Which solvable potential comes closest to a harmonic trap with a Gaussian plug?

In the continuum in three dimensions, H = −½∇² + V(r) (ħ = 1, unit mass), with V(r) = r²/2 + 5e^(−2r²). With n radial nodes, bound the levels (n = 0, ℓ = 0), (n = 1, ℓ = 0), (n = 1, ℓ = 1) and (n = 2, ℓ = 0) by pointwise comparison with solvable potentials. Errors, in brackets, are relative to the kinetic energy.

Bounds are rounded outwards (lower ones down, upper ones up). Errors and the gap come from the printed numbers.

Let U be V plus the centrifugal term. If U − W ≥ c everywhere, min–max puts each level above c plus W's level, and U − W ≤ c puts it below. Each c is proved in interval arithmetic, for rounded parameters. Only some of the forms tried are listed. On each side the last is the best, leaving aside any that barely improves on a simpler one. Errors are measured from the middle of the node count's interval.

For n = 0, ℓ = 0, U = r²/2 + 5e^(−2r²), and a validated node count gives 2.1302 < E < 2.1303, with a kinetic energy near 0.570.
- The Morse form, W = ½[α²b²(e^(−2α(r − s)) − 2e^(−α(r − s)))], has the level ½[−α²(b − n − ½)²] if b > n + ½, on the whole line, which only lowers it. With α = 0.31, s = 1.21 and b = 20: W = 19.22[e^(−0.62(r − 1.21)) − 2e^(−0.31(r − 1.21))] and U − W ≥ 20.218, tightest at r ≈ 0, 1.2 and 2.9. Adding ½[−(0.31·19.5)²] ≈ −18.27101 gives E ≥ 1.946 (32%).
- The pseudoharmonic form, W = ½[s(s − 1)/r² + b²r²], has the level ½[b(4n + 2s + 1)]. With s = 2.23 and b = 1.11: W = 1.37145/r² + 0.61605r² and U − W ≤ −0.7916, tightest at r ≈ 0.90 and 1.8. Adding ½[1.11·5.46] ≈ 3.0303 gives E ≤ 2.239 (19%).
The gap is 51%. This is how far the two best curves lie from U:
r | 0.53 | 0.94 | 1.4 | 1.9 | 2.5
probability inside r | 2% | 15% | 48% | 83% | 98%
Morse, below | 0.935 | 0.151 | 0.018 | 0.098 | 0.039
pseudoharmonic, above | 1.272 | 0.009 | 0.036 | 0.004 | 0.153

For n = 1, ℓ = 0, U = r²/2 + 5e^(−2r²), and a validated node count gives 4.162 < E < 4.163, with a kinetic energy near 1.56.
- Oscillator, with s = 1 and b = 0.992: W = 0.492032r² and U − W ≥ 0.032, tightest at r ≈ 1.9. Adding ½[0.992·7] ≈ 3.472 gives E ≥ 3.50 (42%).
- Morse, with α = 0.31, s = 1.21 and b = 20: W = 19.22[e^(−0.62(r − 1.21)) − 2e^(−0.31(r − 1.21))] and U − W ≥ 20.218, tightest at r ≈ 0, 1.2 and 2.9. Adding ½[−(0.31·18.5)²] ≈ −16.445 gives E ≥ 3.77 (25%).
- Pseudoharmonic, with s = 2.07 and b = 1.03: W = 1.10745/r² + 0.53045r² and U − W ≤ −0.357, tightest at r ≈ 0.78 and 2.5. Adding ½[1.03·9.14] ≈ 4.7071 gives E ≤ 4.36 (13%).

For n = 1, ℓ = 1, U = r²/2 + 5e^(−2r²) + 1/r², and a validated node count gives 4.8277 < E < 4.8278, with a kinetic energy near 2.08.
- Oscillator, with s = 2 and b = 0.999: W = 1/r² + 0.4990005r² and U − W ≥ 0.005, tightest at r ≈ 2.1. Adding ½[0.999·9] ≈ 4.496 gives E ≥ 4.50 (16%).
- Morse, with α = 0.6, s = 1.44 and b = 6.89: W = 8.544978[e^(−1.2(r − 1.44)) − 2e^(−0.6(r − 1.44))] and U − W ≥ 9.921, tightest at r ≈ 0.90 and 2.7. Adding ½[−(0.6·5.39)²] ≈ −5.229 gives E ≥ 4.69 (6.6%).
- Pseudoharmonic, with s = 2.62 and b = 1.03: W = 2.1222/r² + 0.53045r² and U − W ≤ −0.3696, tightest at r ≈ 2.5. Adding ½[1.03·10.24] ≈ 5.2736 gives E ≤ 4.904 (3.7%).

For n = 2, ℓ = 0, U = r²/2 + 5e^(−2r²), and a validated node count gives 6.110 < E < 6.111, with a kinetic energy near 2.57.
- Oscillator, with s = 1 and b = 1: W = 0.5r² and U − W ≥ 0, tightest at r = ∞. Adding ½[1·11] ≈ 5.500 gives E ≥ 5.50 (24%).
- Morse, with α = 0.29, s = 1.23 and b = 22.7: W = 21.6679445[e^(−0.58(r − 1.23)) − 2e^(−0.29(r − 1.23))] and U − W ≥ 22.666, tightest at r ≈ 0, 1.2 and 3.0. Adding ½[−(0.29·20.2)²] ≈ −17.158 gives E ≥ 5.50 (24%).
- Pseudoharmonic, with s = 2.02 and b = 1.01: W = 1.0302/r² + 0.51005r² and U − W ≤ −0.203, tightest at r ≈ 0.75 and 3.2. Adding ½[1.01·13.04] ≈ 6.585 gives E ≤ 6.39 (11%).

By these comparisons, the step from (n = 1, ℓ = 1) up to (n = 2, ℓ = 0) is between 0.5 and 1.7, which proves their order.